Choosing operators to bound an ionization energy: 5 electrons in 4 orbitals of the radical cation of methaneselenol

CH₄Se⁺, the radical cation of methaneselenol (SMILES C[SeH]). Bond lengths in Å: C–Se 1.92. We keep 5 electrons in 4 delocalized ROHF/def2-SVP orbitals of the doublet, named by their main parts, and freeze the other 38. Filled in the mean field: 1 = sp(Se) + σ(C–Se), 2 = sp(Se) − σ(C–Se). Half filled: 3 = p(Se). Empty: 4 = σ*(C–Se).

Let a_p and b_p remove an up and a down electron from orbital p, and E_pq = a_p†a_q + b_p†b_q. Then H = Σ h_pq E_pq + ½ Σ (pq|rs) (E_pq E_rs − δ_qr E_ps) is defined by these rounded integrals, with h_pq = h_qp and (pq|rs) = (qp|rs) = (rs|pq). Any others are set to zero. That can drop small repulsion integrals, apart from their mean field, which we add to h. With that and the rounding, this H is only a model of the active space. Energies are in millihartree.
h11 = −2741, h22 = −2337, h33 = −2172, h44 = −1774, h12 = 1, h14 = 168, h24 = −47
(11|11) = 511, (11|22) = 433, (11|33) = 412, (11|44) = 424, (22|22) = 438, (22|33) = 379, (22|44) = 399, (33|33) = 435, (33|44) = 334, (44|44) = 481
(12|12) = 108, (13|13) = 69, (14|14) = 65, (23|23) = 31, (24|24) = 90, (34|34) = 17
(11|12) = −24, (11|14) = −55, (11|24) = −6, (22|12) = 7, (22|14) = −3, (22|24) = 10, (33|12) = 30, (33|14) = −50, (33|24) = 36, (44|12) = −78, (44|14) = 23, (44|24) = −76
(12|14) = −14, (12|24) = 67, (13|23) = 28, (13|34) = −22, (14|24) = −40, (23|34) = 2

Let E₁ be the lowest energy of this finite-basis H for 5 electrons with total spin 1/2 (sector 1), and E₂ that for 4 electrons with total spin 1 (sector 2), in the same orbitals. To bound E₂ − E₁ we need both energies from both sides. ⟨H⟩ is linear in the moments γ_pq = ⟨E_pq⟩ and Γ(pq|rs) = ⟨E_pq E_rs⟩ − δ_qr γ_ps, the spin-free one- and two-electron reduced density matrices (RDMs). As H is real, we can take the state to be real, with γ_pq = γ_qp and Γ(pq|rs) = Γ(rs|pq) = Γ(qp|sr). Minimizing ⟨H⟩ over all values of the moments that meet a chosen set of necessary conditions is a semidefinite program, and gives a lower bound (the variational 2-RDM method, or bootstrap).

Our operators are the excitations E_pq, the triplet excitations M_pq = √6 b_p†a_q, the singlet pairs S_pq = b_q a_p + b_p a_q, the triplet pairs T_pq = √6 a_q a_p, the hole pairs S† and T†, and c_p = √2 a_p and c†. The square roots only clear fractions. Averaging a state over all directions of its spin leaves γ and Γ unchanged, so we always do so, for trial states too. Then γ and Γ determine the averages of our operators' products. Normal ordering gives
⟨E_pq†E_rs⟩ = δ_pr γ_qs + Γ(qp|rs)
⟨M_pq†M_rs⟩ = 3δ_pr γ_qs − Γ(qp|rs) − 2Γ(qs|rp)
⟨S_pq†S_rs⟩ = Γ(pr|qs) + Γ(ps|qr)
⟨T_pq†T_rs⟩ = Γ(pr|qs) − Γ(ps|qr)
For holes, add 2δ_pq w_rs + 2δ_rs w_pq − δ_ps w_rq − δ_rq w_ps to each Γ(pq|rs), where w = δ − γ.

The N-representability conditions that we impose are:
- Sum rules, two for the number of electrons and one for the total spin: in sector 1, Σ γ_pp = 5, Σ_r Γ(pq|rr) = 4γ_pq and Σ Γ(pq|qp) = −4, and in sector 2, Σ γ_pp = 4, Σ_r Γ(pq|rr) = 3γ_pq and Σ Γ(pq|qp) = −4.
- Box bounds: 0 ≤ γ_pp ≤ 2, 0 ≤ Γ(pp|qq) ≤ 4, and any other γ is within ±1 and Γ within ±2.
- ⟨A†A⟩ ≥ 0 for each single operator A above.
- The square O†O has ⟨O†O⟩ ≥ 0 for every real combination O of the operators in a chosen basis, so that their moment matrix ⟨A†B⟩ is positive semidefinite. It has a block for each type of operator, and the constant 1 counts as type E. Complete blocks give the P (S, T), Q (S†, T†) and G (E, M) conditions.

This H is small enough to diagonalize, so we do that first. To make a trial state for each sector, we take the main kets of its exact lowest state, and optimize and round their amplitudes. Each trial state, which we don't normalize, gives an upper bound. In its kets, pq creates the singlet pair a_p†b_q† + a_q†b_p†, pp creates a_p†b_p†, and a lone p creates a_p†.
ψ₁ = 200|11 22 3⟩ − 17|11 44 3⟩ − 7|12 44 3⟩ − 7|22 44 3⟩ + 6|13 22 4⟩ + 3|11 34 2⟩ + 3|14 22 3⟩
Its energy is U₁ ≈ −8394.736, and its correlation energy, counted from its first ket, is 13.7. The orbitals hold 1.99, 1.98, 1.00 and 0.02 electrons, each rounded separately.

ψ₂ = 100|11 2 3⟩ + 7|24 1 3⟩ + 6|22 1 3⟩ − 4|44 2 3⟩ − 3|44 1 3⟩ + 2|13 2 4⟩ + |22 3 4⟩
Its energy is U₂ ≈ −7632.876, and its correlation energy, counted from the determinant of its most occupied natural orbitals, is 10.0. The orbitals hold 1.98, 1.00, 1.00 and 0.02 electrons. We also solve each sector with complete blocks beforehand, and use those bounds and the exact energies to decide when to stop.

Each sector's gap is its U minus its lower bound, a gain is a rise of that bound, and the window on E₂ − E₁ is the sum of the two gaps. We use one basis for both sectors. We start from 41 operators, and add 4 by a quick search in sector 1 that, after each solve, takes the candidate with the highest estimated gain per operator. That gives this basis:
Complete blocks: c, c†
Block E: all but E12, E14, E23, E32, E34, E41 and E43
Block M: all but M12, M23, M32, M34, M41 and M43
Block S: all but S12, S14, S23 and S34
Block S†: all but S14†, S23† and S34†
Block T: T13, T24
Block T†: T13†, T24†
The bounds are then −8543.9 and −7910.3.

At each step we look for single operators or groups of up to three that would rule out either sector's minimizer, and shortlist them by cheap estimates that use the trial states. We try each candidate by solving both sectors again, and keep the one that narrows the window most per operator. Those that we show or work through are picked afterwards: the winner, the best for each sector alone, and a sample that favours the better ones. We give each with the lowest eigenvalue that its block would have at each sector's minimizer. It can gain only where that is negative. Choices are made before rounding, and ties or very near ties are broken arbitrarily. Gains, losses and computed bounds follow from the rounded gaps, so a very small gain or loss shows as zero. Moments, matrix entries, weights and other diagnostics are each rounded from unrounded values, so they can disagree in the last digits, or show as zero when small. Numbers are computed in floating point unless they are called proved. Proved bounds are rounded outwards, and their differences come from the printed numbers. By the minimizer we mean the optimal moments, taken near their analytic centre if they aren't unique.

The dual solution is a certificate: it writes ⟨H⟩ as the bound plus nonnegative terms, such as weighted squares. A term's slack is its value in ψ, so the slacks add up to the gap and show where the bound, or ψ, falls short. In a tight certificate, an operator's square can therefore have a large weight only if the operator nearly annihilates ψ. A certificate's split into squares isn't unique, so squares that we quote in different places can come from different splits.

Step 1. The gaps are 149.2 and 277.4. We try 16 candidates, and show 7.
Sector 2. The off-diagonal moments that lower the minimizer's energy most, relative to ψ₂, are Γ(12|42) = −0.88 (0.00 in ψ₂; coefficient 134 in ⟨H⟩, counting every term with this moment), Γ(13|43) = 2 (0.00 in ψ₂; coefficient −44 in ⟨H⟩) and γ14 = −0.32 (−0.09 in ψ₂; coefficient 336 in ⟨H⟩).
The minimizer in sector 2 has Γ(13|43) = 2 (0.00 in ψ₂; coefficient −44 in ⟨H⟩), γ11 = 1.95, γ33 = 0.98, γ44 = 0.05, Γ(11|44) = 0.01, Γ(14|41) = −0.01 and Γ(33|33) = 0.00. For O = S14† − S33†,
⟨O†O⟩ = [2 − γ11 − γ44 + Γ(11|44) + Γ(14|41)] + [4 − 4γ33 + 2Γ(33|33)] − 4Γ(13|43) = 0.00 + 0.08 − 8.00 = −7.92, against 0.01 in ψ₂.
add | eigenvalue in sector 1 | in sector 2 | gain in sector 1 | in sector 2
E14 | −0.13 | −0.65 | 4.7 | 28.3
E23 | −0.11 | −0.77 | 3.1 | 33.7
E34 | −2.0 | −2.0 | 87.7 | 88.6
S14 | −3.7 | −4.4 | 120.7 | 187.3
S14† | −4.2 | −4.4 | 129.1 | 186.3
S23† | −0.23 | −0.84 | 6.2 | 35.7
T23† | −0.18 | −0.17 | 4.3 | 4.3
We keep S14†, which puts a singlet pair into sp(Se) + σ(C–Se) and σ*(C–Se). To see why S14† and S44† go together, note that S14†|24 1 3⟩ = 0.5 S44†|11 2 3⟩ and S14†|13 2 4⟩ = 0.5 S44†|11 2 3⟩. In ψ₂, |24 1 3⟩, |13 2 4⟩ and |11 2 3⟩ have amplitudes 7, 2 and 100, so they cancel in S14† − 0.045 S44†. Its square averages to 0.0036 in ψ₂, against 0.012 for S14† alone. The new certificate in sector 2 has S14† in the square of S14† − 0.18 S11† − 0.14 S12† + 0.12 S22† − 0.07 S44† + …, with weight 267, and its cross terms with S14† supply all of the coefficient 134 of Γ(12|42) in ⟨H⟩.

Step 2. The gaps are 20.12 and 91.1. We try 16 candidates, and show 7.
Sector 1. Slack in each block or other part of the certificate, leaving out any that rounds to zero: single operators 1.3, E 0.5, M 14.3, S 2.1, S† 1.8, T† 0.1.
The minimizer in sector 1 has γ44 = 0.037 (0.023 in ψ₁). For A = T14† and B = T24†,
⟨A†A⟩ = 6 − 3γ11 − 3γ44 + Γ(11|44) − Γ(14|41) = 0
⟨A†B⟩ = −3γ12 + Γ(12|44) − Γ(14|42) = 0.030, ⟨B†B⟩ = 6 − 3γ22 − 3γ44 + Γ(22|44) − Γ(24|42) = 0.17
So O = A − 0.2B has ⟨O†O⟩ = −0.0052, against 0.0032 in ψ₁.
add | eigenvalue 1 | eigenvalue 2 | gain 1 | gain 2
E12 | −0.0082 | −0.035 | 0.54 | 1.4
E32 | 0 | −0.92 | 0.00 | 38.2
E41 | −0.0091 | −0.020 | 0.91 | 1.3
S23 | 0 | −1.0 | 0.00 | 56.2
S23† | −0.39 | −1.4 | 12.19 | 71.0
T14† | −0.0051 | 0.048 | 0.20 | 0.0
T23† | −0.35 | −0.62 | 10.02 | 19.9
We keep S23†, which puts a singlet pair into sp(Se) − σ(C–Se) and p(Se).

Step 3. The gaps are 7.93 and 20.12. We try 21 candidates, and show 10.
Sector 1. Slack by part: single operators 0.4, E 0.6, M 3.8, S 1.9, S† 1.2.
Sector 1. Terms with most slack, taking at most one from each block: the square of M14 − 0.38 M44 − 0.28 M11 − 0.21 M22 + … with weight 103 has 3.4; the square of S44 + 0.09 S22 + 0.07 S11 + 0.03 S33 + … with weight 118 has 1.9; the square of S12† − 0.7 S11† + 0.48 S14† − 0.27 S22† + … with weight 67 has 1.0.
The minimizer in sector 2 has Γ(14|22) = −0.23 (−0.09 in ψ₂; coefficient −6 in ⟨H⟩), Γ(11|22) = 2.07, Γ(12|21) = −1.06, Γ(12|24) = −0.03, Γ(22|44) = 0.007 and Γ(24|42) = −0.005. For O = S24 + 0.2 S12,
⟨O†O⟩ = [Γ(22|44) + Γ(24|42)] + 0.04[Γ(11|22) + Γ(12|21)] + 0.4[Γ(12|24) + Γ(14|22)] = 0.002 + 0.040 − 0.104 = −0.062, against 0.0044 in ψ₂.
add | eigenvalue 1 | eigenvalue 2 | gain 1 | gain 2
E12 | −0.0091 | −0.052 | 1.32 | 0.79
E23 | 0 | −0.015 | 0.00 | 0.06
E32, E34 | −0.027 | −0.27 | 1.08 | 5.48
E34 | −0.019 | −0.0043 | 0.65 | 0.19
E43 | −0.0087 | −0.020 | 0.39 | 0.36
M41 | −0.051 | −0.079 | 4.44 | 4.18
S12 | −0.034 | −0.11 | 3.34 | 8.39
S23, S34 | −0.010 | −0.28 | 0.13 | 4.79
S34 | −0.00093 | 0 | 0.00 | 0.00
S34† | −0.026 | −0.16 | 1.74 | 7.60
We keep S12, which takes a singlet pair from sp(Se) + σ(C–Se) and sp(Se) − σ(C–Se). Note that S24|24 1 3⟩ = −2 S12|11 2 3⟩. These kets have amplitudes 7 and 100 in ψ₂, so they cancel in S24 + 0.14 S12. Its square averages to 0.0011 in ψ₂, against 0.021 for S24 alone. The new certificate in sector 2 has S12 in the square of S24 − 0.76 S44 − 0.21 S22 + 0.17 S12 + …, with weight 117, and its cross terms with S12 supply −60 of the coefficient −80 of Γ(14|24) in ⟨H⟩.

Step 4. The gaps are 4.59 and 11.73. We try 17 candidates, and show 8.
Sector 1. Slack by part: single operators 0.18, E 0.26, M 3.25, S 0.58, S† 0.32.
Sector 1. Terms with most slack: the square of M14 − 0.26 M44 − 0.19 M24 − 0.18 M11 + … with weight 98 has 2.7; the square of S44 − 0.11 S24 + 0.08 S22 − 0.08 S12 + … with weight 168 has 0.6.
The minimizer in sector 2 has Γ(23|34) = −0.23 (0.00 in ψ₂; coefficient 4 in ⟨H⟩), γ22 = 1.03, γ24 = 0.01, γ44 = 0.04, Γ(23|32) = −0.98 and Γ(34|43) = −0.04. For O = E34 + 0.9 E32,
⟨O†O⟩ = [γ44 + Γ(34|43)] + 0.81[γ22 + Γ(23|32)] + 1.8[γ24 + Γ(23|34)] = 0.00 + 0.04 − 0.40 = −0.36, against 0.014 in ψ₂.
add | eigenvalue 1 | eigenvalue 2 | gain 1 | gain 2
E14 | −0.0026 | −0.043 | 0.08 | 0.55
E23 | 0 | −0.048 | 0.00 | 0.71
E23, E43 | −0.028 | −0.15 | 0.69 | 4.39
E32, E34 | −0.010 | −0.21 | 0.14 | 3.78
E43 | −0.019 | −0.047 | 0.68 | 2.11
M12 | −0.0036 | −0.0055 | 0.10 | 0.03
M41 | −0.028 | −0.047 | 2.28 | 3.00
S34† | −0.031 | −0.081 | 0.76 | 3.39
We keep M41, which moves an electron from sp(Se) + σ(C–Se) to σ*(C–Se) and flips its spin. Note that M14|44 2 3⟩ = −M41|11 2 3⟩. These kets have amplitudes −4 and 100 in ψ₂, so they cancel in M14 − 0.04 M41. Its square averages to 0.016 in ψ₂, against 0.025 for M14 alone. The new certificate in sector 2 has M41 in the square of M14 − 0.38 M44 + 0.36 M24 − 0.06 M41 + …, with weight 98, and its cross terms with M41 supply 32 of the coefficient 65 of Γ(14|14) in ⟨H⟩.

Step 5. The gaps are 2.307 and 8.73. We try 16 candidates, and show 5.
Sector 2. Terms with most slack: the square of M14 − 0.22 M24 + 0.19 M33 − 0.13 M11 + … with weight 54 has 4.4.
The minimizer in sector 1 has Γ(44|44) = 0.0241 (0.0215 in ψ₁) and Γ(14|42) = −0.0113 (−0.0083 in ψ₁; coefficient −80 in ⟨H⟩). For A = M44, B = M12, C = M21 and D = M42,
⟨A†A⟩ = 3γ44 − 3Γ(44|44) = 0.00168
⟨A†B⟩ = −Γ(12|44) − 2Γ(14|42) = 0.00165, ⟨B†B⟩ = 3γ22 − 2Γ(11|22) − Γ(12|21) = 0.0126
⟨A†C⟩ = −Γ(12|44) − 2Γ(14|42) = 0.00165, ⟨B†C⟩ = −3Γ(12|12) = −0.0187, ⟨C†C⟩ = 3γ11 − 2Γ(11|22) − Γ(12|21) = 0.0506
⟨A†D⟩ = 3γ24 − 3Γ(24|44) = −0.074, ⟨B†D⟩ = −Γ(12|24) − 2Γ(14|22) = 0.029, ⟨C†D⟩ = −3Γ(12|42) = 0.003, ⟨D†D⟩ = 3γ22 − 2Γ(22|44) − Γ(24|42) = 5.91
So O = A − 0.4B − 0.2C + 0.015D has ⟨O†O⟩ = −0.00051, against 0.0069 in ψ₁.
add | eigenvalue 1 | eigenvalue 2 | gain 1 | gain 2
E14 | −0.0021 | −0.044 | 0.061 | 0.48
E23, E43 | −0.0091 | −0.16 | 0.177 | 3.67
E32, E34 | −0.0031 | −0.22 | 0.002 | 3.57
M12 | −0.0021 | −0.0044 | 0.049 | 0.03
S34† | −0.015 | −0.080 | 0.575 | 3.44
We keep S34†, which puts a singlet pair into p(Se) and σ*(C–Se). The new certificate in sector 2 has S34† in the square of S13† − 0.72 S23† − 0.14 S34†, with weight 61, and its cross terms with S34† supply −17 of the coefficient −44 of Γ(13|34) in ⟨H⟩.

Step 6. The gaps are 1.732 and 5.29. We try 14 candidates, and show 10.
Sector 2. Slack by part: single operators 0.9, E 0.7, M 1.2, S 0.2, S† 2.3.
Sector 2. Terms with most slack: the square of S23† − 0.24 S13† + 0.1 S34† with weight 82 has 1.5; the square of M14 + 0.22 M24 − 0.1 M22 − 0.1 M44 + … with weight 107 has 0.9; the square of E24 − 0.43 E11 − 0.39 E44 + 0.66 + … with weight 99 has 0.6.
The minimizer in sector 1 has Γ(12|44) = 0.023 (0.017 in ψ₁; coefficient −156 in ⟨H⟩) and Γ(11|44) = 0.030 (0.036 in ψ₁). For A = S24 and B = S14,
⟨A†A⟩ = Γ(22|44) + Γ(24|42) = 0.0040
⟨A†B⟩ = Γ(12|44) + Γ(14|42) = 0.0099, ⟨B†B⟩ = Γ(11|44) + Γ(14|41) = 0.0150
So O = A − 0.6B has ⟨O†O⟩ = −0.0025, against 0.0018 in ψ₁.
add | eigenvalue 1 | eigenvalue 2 | gain 1 | gain 2
E12 | −0.0087 | −0.063 | 0.393 | 1.01
E14 | −0.0035 | −0.083 | 0.157 | 1.06
E34 | −0.0040 | −0.0055 | 0.009 | 0.33
E43 | 0 | −0.000051 | 0.000 | 0.00
M12 | −0.0023 | −0.048 | 0.087 | 0.13
S14 | −0.0022 | −0.014 | 0.122 | 0.36
S23, S34 | 0 | −0.072 | 0.000 | 0.53
T14† | −0.0025 | 0.019 | 0.045 | 0.00
T23† | −0.014 | 0.033 | 0.829 | 0.00
T34† | −0.0025 | 0.033 | 0.012 | 0.00
We keep E12, which moves an electron from sp(Se) − σ(C–Se) to sp(Se) + σ(C–Se). Since E12 puts an electron into the nearly full sp(Se) + σ(C–Se), it nearly annihilates ψ₂, and its square averages to only 0.0078 there. The new certificate in sector 2 has E12 in the square of E24 + 0.72 E12 + 0.18 E21 − 0.08 E11 + …, with weight 103, and its cross terms with E12 supply −11 of the coefficient −48 of Γ(11|12) in ⟨H⟩.

Step 7. The gaps are 1.339 and 4.28. We try 13 candidates, and show 8.
Sector 1. Slack by part: single operators 0.08, E 0.22, M 0.89, S 0.03, S† 0.12.
The minimizer in sector 2 has Γ(14|42) = 0.013 (−0.003 in ψ₂; coefficient −80 in ⟨H⟩). For A = S14, B = S24 and C = S12,
⟨A†A⟩ = Γ(11|44) + Γ(14|41) = 0
⟨A†B⟩ = Γ(12|44) + Γ(14|42) = 0.016, ⟨B†B⟩ = Γ(22|44) + Γ(24|42) = 0.026
⟨A†C⟩ = Γ(11|24) + Γ(12|41) = 0.00, ⟨B†C⟩ = Γ(12|24) + Γ(14|22) = −0.13, ⟨C†C⟩ = Γ(11|22) + Γ(12|21) = 0.99
So O = A − 0.8B − 0.1C has ⟨O†O⟩ = −0.020, against 0.0085 in ψ₂.
add | eigenvalue 1 | eigenvalue 2 | gain 1 | gain 2
E14 | −0.00040 | −0.033 | 0.015 | 0.59
E23 | 0 | −0.00044 | 0.000 | 0.00
E43 | 0 | −0.0078 | 0.000 | 0.16
M12 | −0.0093 | −0.018 | 0.186 | 0.60
S14 | −0.0019 | −0.017 | 0.121 | 1.34
S23, S34 | 0 | −0.071 | 0.000 | 0.47
S34 | 0 | −0.00033 | 0.000 | 0.00
T23† | −0.0075 | 0.050 | 0.463 | 0.00
We keep S14, which takes a singlet pair from sp(Se) + σ(C–Se) and σ*(C–Se). Note that S14|24 1 3⟩ = −0.5 S11|11 2 3⟩ and S14|13 2 4⟩ = −0.5 S11|11 2 3⟩. In ψ₂, |24 1 3⟩, |13 2 4⟩ and |11 2 3⟩ have amplitudes 7, 2 and 100, so they cancel in S14 + 0.045 S11. Its square averages to 0.00089 in ψ₂, against 0.0089 for S14 alone. The new certificate in sector 2 has S14 in the square of S14 − 0.42 S24 + 0.26 S44 + 0.05 S11 + …, with weight 186, and its cross terms with S14 supply all of the coefficient −156 of Γ(12|44) in ⟨H⟩.

Step 8. The gaps are 1.218 and 2.939. We try 13 candidates, and show 7.
Sector 1. Terms with most slack: the square of M14 − 0.24 M24 − 0.2 M44 − 0.18 M22 + … with weight 158 has 0.41; the square of S24 − 0.63 S14 + 0.16 S44 + … with weight 107 has 0.18; the square of E44 − 0.73 E12 + 0.6 E22 − 2.41 + … with weight 94 has 0.15.
The minimizer in sector 1 has Γ(13|31) = −0.991 (−0.996 in ψ₁; coefficient 69 in ⟨H⟩). For A = T13† and B = T23†,
⟨A†A⟩ = 6 − 3γ11 − 3γ33 + Γ(11|33) − Γ(13|31) = 0.001
⟨A†B⟩ = −3γ12 + Γ(12|33) − Γ(13|32) = −0.015, ⟨B†B⟩ = 6 − 3γ22 − 3γ33 + Γ(22|33) − Γ(23|32) = 0.024
So O = A + 0.5B has ⟨O†O⟩ = −0.0080, against 0.0012 in ψ₁.
add | eigenvalue 1 | eigenvalue 2 | gain 1 | gain 2
E14 | −0.00073 | −0.00032 | 0.028 | 0.017
E23, E43 | 0 | −0.00091 | 0.000 | 0.033
E32, E34 | −0.0015 | −0.0076 | 0.002 | 0.015
E43 | 0 | −0.000067 | 0.000 | 0.000
M12 | −0.0057 | −0.0026 | 0.095 | 0.162
T14† | −0.0010 | 0.0093 | 0.014 | 0.000
T23† | −0.0063 | 0.032 | 0.369 | 0.000
We keep T23†, which puts a triplet pair into sp(Se) − σ(C–Se) and p(Se). The operator T23† + 1.8 T13† puts an electron into the combination of orbitals φ2 + 1.8φ1 (where φ_p is orbital p), which already holds 2.00 electrons. So its square averages to only 0.0042 in ψ₁, against 0.026 for T23† alone. The new certificate in sector 1 has T23† in the square of T13† + 0.59 T23†, with weight 71.

With 8 operators added, the gaps are 0.849 and 2.939. We stop here, because little is left to gain in this way. Complete blocks would leave 0.621 and 2.614. This is what each of the earlier choices is now worth:
operators | loss in sector 1 if removed | in sector 2
S14† | 0.309 | 0.50
S23† | 2.32 | 29.1
S12 | 0.055 | 2.93
M41 | 2.71 | 1.99
S34† | 0.866 | 0.94
E12 | 0.036 | 1.99
S14 | 0.027 | 1.34

The sum-of-squares certificate for the conditions that we chose, rounded to rational numbers and verified in exact arithmetic, proves E₁ ≥ −8395.585. These are some of its main squares:
weight | operator | slack
161 | M14 − 0.26 M24 − 0.21 M22 − 0.08 M44 + … | 0.20
97 | M24 + 0.19 M44 − 0.16 M22 + 0.1 M21 + … | 0.03
34 | E11 + 0.8 E44 − 0.79 E24 − 2.75 + … | 0.07
22 | S44 + 0.12 S33 + 0.09 S22 − 0.06 S12 + … | 0.01
Since M14 puts an electron into the nearly full sp(Se) + σ(C–Se), it nearly annihilates ψ₁, and its square averages to only 0.017 there.

The sum-of-squares certificate for the conditions that we chose, rounded to rational numbers and verified in exact arithmetic, proves E₂ ≥ −7635.815. These are some of its main squares:
weight | operator | slack
186 | S14 − 0.42 S24 + 0.26 S44 + 0.12 S22 + … | 0.14
148 | M14 − 0.29 M24 − 0.08 M11 − 0.08 M22 + … | 0.58
110 | E12 + 0.71 E24 − 0.68 E44 + 1.23 + … | 0.25
52 | S24 − 0.55 S44 − 0.18 S22 + 0.16 S12 + … | 0.09

With the trial states, we have proved −8395.585 ≤ E₁ ≤ −8394.736 and −7635.815 ≤ E₂ ≤ −7632.875, and so 758.921 ≤ E₂ − E₁ ≤ 762.710. In particular, sector 1 is the lower. This holds for this rounded H, and is not a bound for the real molecule. Our earlier diagonalization gave E₂ − E₁ ≈ 761.520.